Two-electron density-matrix bounds for doublet CrN, (9e, 9o)

The bond length is set to 1.51 Å. H is the Coulomb Hamiltonian of 9 electrons in the 9 natural orbitals of a ²A₂ CASSCF/cc-pVTZ solution, with 11 inner orbitals (7 a₁, 2 b₁, 2 b₂) kept full. This finite model is defined by its integrals in double precision, and its lower bounds say nothing about the continuum.

Orbitals (C2v labels; main atomic weights):
1 (a₁): σ; N 2p 54%, Cr 3d 44%
2 (b₁), 3 (b₂): π; N 2p 60%, Cr 3d 39%
4 (a₁): Cr 4sσ
5 (a₁), 6 (a₂): Cr 3dδ
7 (b₁), 8 (b₂): π*; Cr 3d 59%, N 2p 39%
9 (a₁): σ*; Cr 3d 48%, N 2p 42%

The determinant Φ with occupations |222120000⟩ and unpaired spins up lies at −1097.5094 hartree. E is H's lowest doublet eigenvalue, in millihartree (mEh) from there, and −E will be called the correlation energy. How closely does each positivity condition bound E, and what does it forbid?

Energy bounds are rounded outwards (lower ones down, upper ones up). The gaps and percentages that follow come from the printed numbers.

⟨H⟩ is linear in the one- and two-electron density matrices (the moments), so its minimum under conditions that every state obeys is a lower bound, here certified in interval arithmetic. The minimizing moments are called the optimum. With annihilators a, occupations n = a†a and their total N, ⟨B†B⟩ ≥ 0 for any linear combination B of monomials aa (D), a†a† (Q) or a†a (G). For aaa (T1) or a†aa (T2), the three-electron terms cancel in ⟨B†B + BB†⟩ ≥ 0. With S_z = S = 1/2, the sum rules are ⟨X(N↑ − 5)⟩ = ⟨X(N↓ − 4)⟩ = ⟨XS₊⟩ = 0 for X = 1 or a†a. They fix 10 ↑↑, 20 ↑↓ and 6 ↓↓ electron pairs, and 6, 20 and 10 hole pairs. The 1,279 distinct moments fill blocks of these sizes.
operators | A₁ | A₂ | B₁ | B₂
D, Q, ΔS_z = 0 | 25 | 16 | 20 | 20
D, Q, ΔS_z = ±1 | 8 | 8 | 10 | 10
G, ΔS_z = 0 | 50 | 32 | 40 | 40
G, ΔS_z = ±1 | 25 | 16 | 20 | 20
T1, ΔS_z = ±1/2 | 80 | 80 | 82 | 82
T1, ΔS_z = ±3/2 | 16 | 24 | 22 | 22
T2, ΔS_z = ±1/2 | 276 | 249 | 264 | 264
T2, ΔS_z = ±3/2 | 80 | 80 | 82 | 82

Full CI (2,196 ²A₂ functions) gives a state Ψ with the leading weights |222111000⟩ 0.806, |112111101⟩ 0.022, |121111011⟩ 0.022, |211111110⟩ 0.022, |202111200⟩ 0.019, |220111020⟩ 0.019 and occupations 1.883, 1.872, 1.872, 1.001, 0.999, 0.999, 0.129, 0.129, 0.116. By symmetry Φ has no weight in it, so the correlation energy here includes a change of configuration. Another doublet lies only about 37 mEh higher, so an optimum may resemble a mixture of states more than Ψ. Ψ proves E ≤ −297.18 and is numerically exact, so a lower bound's gap to that is its own slack.

In the ladder, Pauli caps each spin orbital at one electron. An eigenvalue is the least value of a condition's mean square over B with coefficients of norm 1, and the last column has those below −10⁻⁵ of the next two conditions, at each optimum.
conditions | E ≥ | gap | gap over −E | seconds | eigenvalues
D | −5332 | 5034.82 | 1694% | 0.8 | Q −1.4, G −6.9
D+Pauli | −5325 | 5027.82 | 1692% | 0.8 | Q −1.0, G −6.1
DQ | −2673 | 2375.82 | 799% | 0.8 | G −2.7, T1 −0.50
DG | −336.5 | 39.32 | 13% | 1.1 | Q −0.090, T1 −0.079
DQG | −331.8 | 34.62 | 12% | 1.2 | T1 −0.028, T2 −0.046
DQG+T1 | −320.4 | 23.22 | 7.8% | 2.2 | T2 −0.033
DQG+T2 | −302.92 | 5.74 | 1.9% | 15 | –
DQG+T1+T2 | −302.92 | 5.74 | 1.9% | 18 | –

The D+Pauli optimum violates Q, for example on orbitals 5, 6 [Cr 3dδ]. For B = a†₅↑a†₆↑, B†B = (1−n₅↑)(1−n₆↑) = 1 − n₅↑ − n₆↑ + n₅↑n₆↑ has the mean 0.011 in Ψ, but −1.000 in that optimum. In all, Q closes 53% of the D+Pauli gap. Imposing this inequality alone gives E ≥ −5286, or 1.5% of the gain from Q. All of Q on these 2 orbitals gives E ≥ −5262, or 2.4% of that gain.

The DQ optimum violates G, for example on orbitals 1 [σ], 5 [Cr 3dδ] and 9 [σ*]. Take B₁ = a†₉↑a₅↓ and B₂ = a†₁↑a₅↓.
rounded mean of | Ψ | DQ
B₁†B₁ = n₅↓(1−n₉↑) = n₅↓ − n₅↓n₉↑ | 0.163 | 0.114
B₂†B₂ = (1−n₁↑)n₅↓ = n₅↓ − n₁↑n₅↓ | 0.009 | −0.084
B₁†B₂ = −n₅↓a†₁↑a₉↑ | 0.000 | −0.364
The last column's −0.084 for B₂ is already impossible, and the cross term makes it worse. For B = B₁ + B₂, ⟨B†B⟩ = 0.114 − 0.084 − 2×0.364 = −0.698, against 0.172 in Ψ. In all, G closes 99% of the DQ gap. Imposing this 2×2 block alone gains next to nothing. All of G on these 3 orbitals gains next to nothing.

The DG optimum violates Q, for example on orbitals 1 [σ] and 4 [Cr 4sσ]. Take B₁ = a†₁↑a†₁↓ and B₂ = a†₄↑a†₄↓.
rounded mean of | Ψ | DG
B₁†B₁ = (1−n₁↑)(1−n₁↓) = 1 − n₁↑ − n₁↓ + n₁↑n₁↓ | 0.025 | 0.035
B₂†B₂ = (1−n₄↑)(1−n₄↓) = 1 − n₄↑ − n₄↓ + n₄↑n₄↓ | 0.000 | 0.007
B₁†B₂ = a₁↓a₁↑a†₄↑a†₄↓ = a†₄↑a†₄↓a₁↓a₁↑ | 0.000 | −0.039
In the last column the cross term's size exceeds the Cauchy–Schwarz limit √(0.035×0.007) = 0.016. For B = B₁ + B₂, ⟨B†B⟩ = 0.035 + 0.007 − 2×0.039 = −0.036, against 0.025 in Ψ. In all, Q closes 12% of the DG gap. Imposing this 2×2 block alone gains next to nothing. All of Q on these 2 orbitals gains next to nothing.

The DQG optimum violates T1, for example on orbitals 1 [σ], 5 [Cr 3dδ] and 9 [σ*]. Take B₁ = a₉↓a₉↑a₅↑ and B₂ = a₉↑a₅↓a₁↑ (braces are anticommutators).
rounded mean of | Ψ | DQG
{B₁†, B₁} = n₅↑n₉↑n₉↓ + (1−n₅↑)(1−n₉↑)(1−n₉↓) = 1 − n₅↑ − n₉↑ − n₉↓ + n₅↑n₉↑ + n₅↑n₉↓ + n₉↑n₉↓ | 0.178 | 0.153
{B₂†, B₂} = n₁↑n₅↓n₉↑ + (1−n₁↑)(1−n₅↓)(1−n₉↑) | 0.010 | −0.003
{B₁†, B₂} = −[n₉↑ + (1−n₉↑)]a†₅↑a†₉↓a₅↓a₁↑ = −a†₅↑a†₉↓a₅↓a₁↑ | −0.030 | −0.042
The last column's −0.003 for B₂ is already impossible, and the cross term makes it worse. For B = B₁ + 3B₂, ⟨B†B + BB†⟩ = 0.153 − 9×0.003 − 6×0.042 = −0.126, against 0.088 in Ψ. In all, T1 closes 33% of the DQG gap. Imposing this 2×2 block alone gains next to nothing. All of T1 on these 3 orbitals gives E ≥ −331.3, or 4.4% of the gain from T1.

The DQG optimum violates T2, for example on orbitals 1 [σ], 5 [Cr 3dδ] and 9 [σ*]. Take B₁ = a†₅↓a₉↓a₉↑ and B₂ = a†₅↑a₉↑a₁↑.
rounded mean of | Ψ | DQG
{B₁†, B₁} = (1−n₅↓)n₉↑n₉↓ + n₅↓(1−n₉↑)(1−n₉↓) = n₅↓ − n₅↓n₉↑ − n₅↓n₉↓ + n₉↑n₉↓ | 0.178 | 0.156
{B₂†, B₂} = n₁↑(1−n₅↑)n₉↑ + (1−n₁↑)n₅↑(1−n₉↑) | 0.011 | −0.003
{B₁†, B₂} = −[n₉↑ + (1−n₉↑)]a†₅↑a†₉↓a₅↓a₁↑ = −a†₅↑a†₉↓a₅↓a₁↑ | −0.030 | −0.042
The last column's −0.003 for B₂ is already impossible, and the cross term makes it worse. For B = B₁ + 3B₂, ⟨B†B + BB†⟩ = 0.156 − 9×0.003 − 6×0.042 = −0.123, against 0.097 in Ψ. In all, T2 closes 83% of the DQG gap. Imposing this 2×2 block alone gains next to nothing. All of T2 on these 3 orbitals gives E ≥ −331.2, or 2.1% of the gain from T2.

The DQG+T1 optimum violates T2, for example on orbitals 4 [Cr 4sσ] and 8 [π*]. For B = a†₈↑a₄↓a₄↑, {B†, B} = n₄↑n₄↓(1−n₈↑) + (1−n₄↑)(1−n₄↓)n₈↑ = n₈↑ + n₄↑n₄↓ − n₄↑n₈↑ − n₄↓n₈↑ has the mean 0.0009 in Ψ, but −0.0005 in that optimum. In all, T2 closes 75% of the DQG+T1 gap. Imposing this inequality alone gains next to nothing. All of T2 on these 2 orbitals gains next to nothing.

The optima's moments, here and above, are uncertified. In this selection, n with no arrow counts both spins, and S is an orbital's spin.
rounded mean of | Ψ | DQG+T1+T2 | DQG+T1 | DQG | DQ
n₁ | 1.883 | 1.874 | 1.861 | 1.859 | 1.130
n₂, n₃ | 1.872 | 1.862 | 1.847 | 1.841 | 1.047
n₄ | 1.001 | 1.001 | 1.025 | 1.010 | 0.996
n₅, n₆ | 0.999 | 0.999 | 0.985 | 0.994 | 1.000
n₇, n₈ | 0.129 | 0.139 | 0.157 | 0.160 | 0.961
n₉ | 0.116 | 0.125 | 0.136 | 0.141 | 0.858
a†₇↑a†₇↓a₂↓a₂↑ | −0.146 | −0.150 | −0.173 | −0.181 | −0.069
a†₉↑a†₉↓a₁↓a₁↑ | −0.136 | −0.142 | −0.160 | −0.167 | −0.126
a†₇↑a†₇↓a₁↓a₁↑ | −0.018 | −0.019 | −0.022 | −0.031 | 0.000
S₄·S₅ | −0.486 | −0.476 | −0.461 | −0.479 | 0.003
S₅·S₆ | 0.249 | 0.249 | 0.235 | 0.247 | 0.076

So −302.92 ≤ E ≤ −297.18.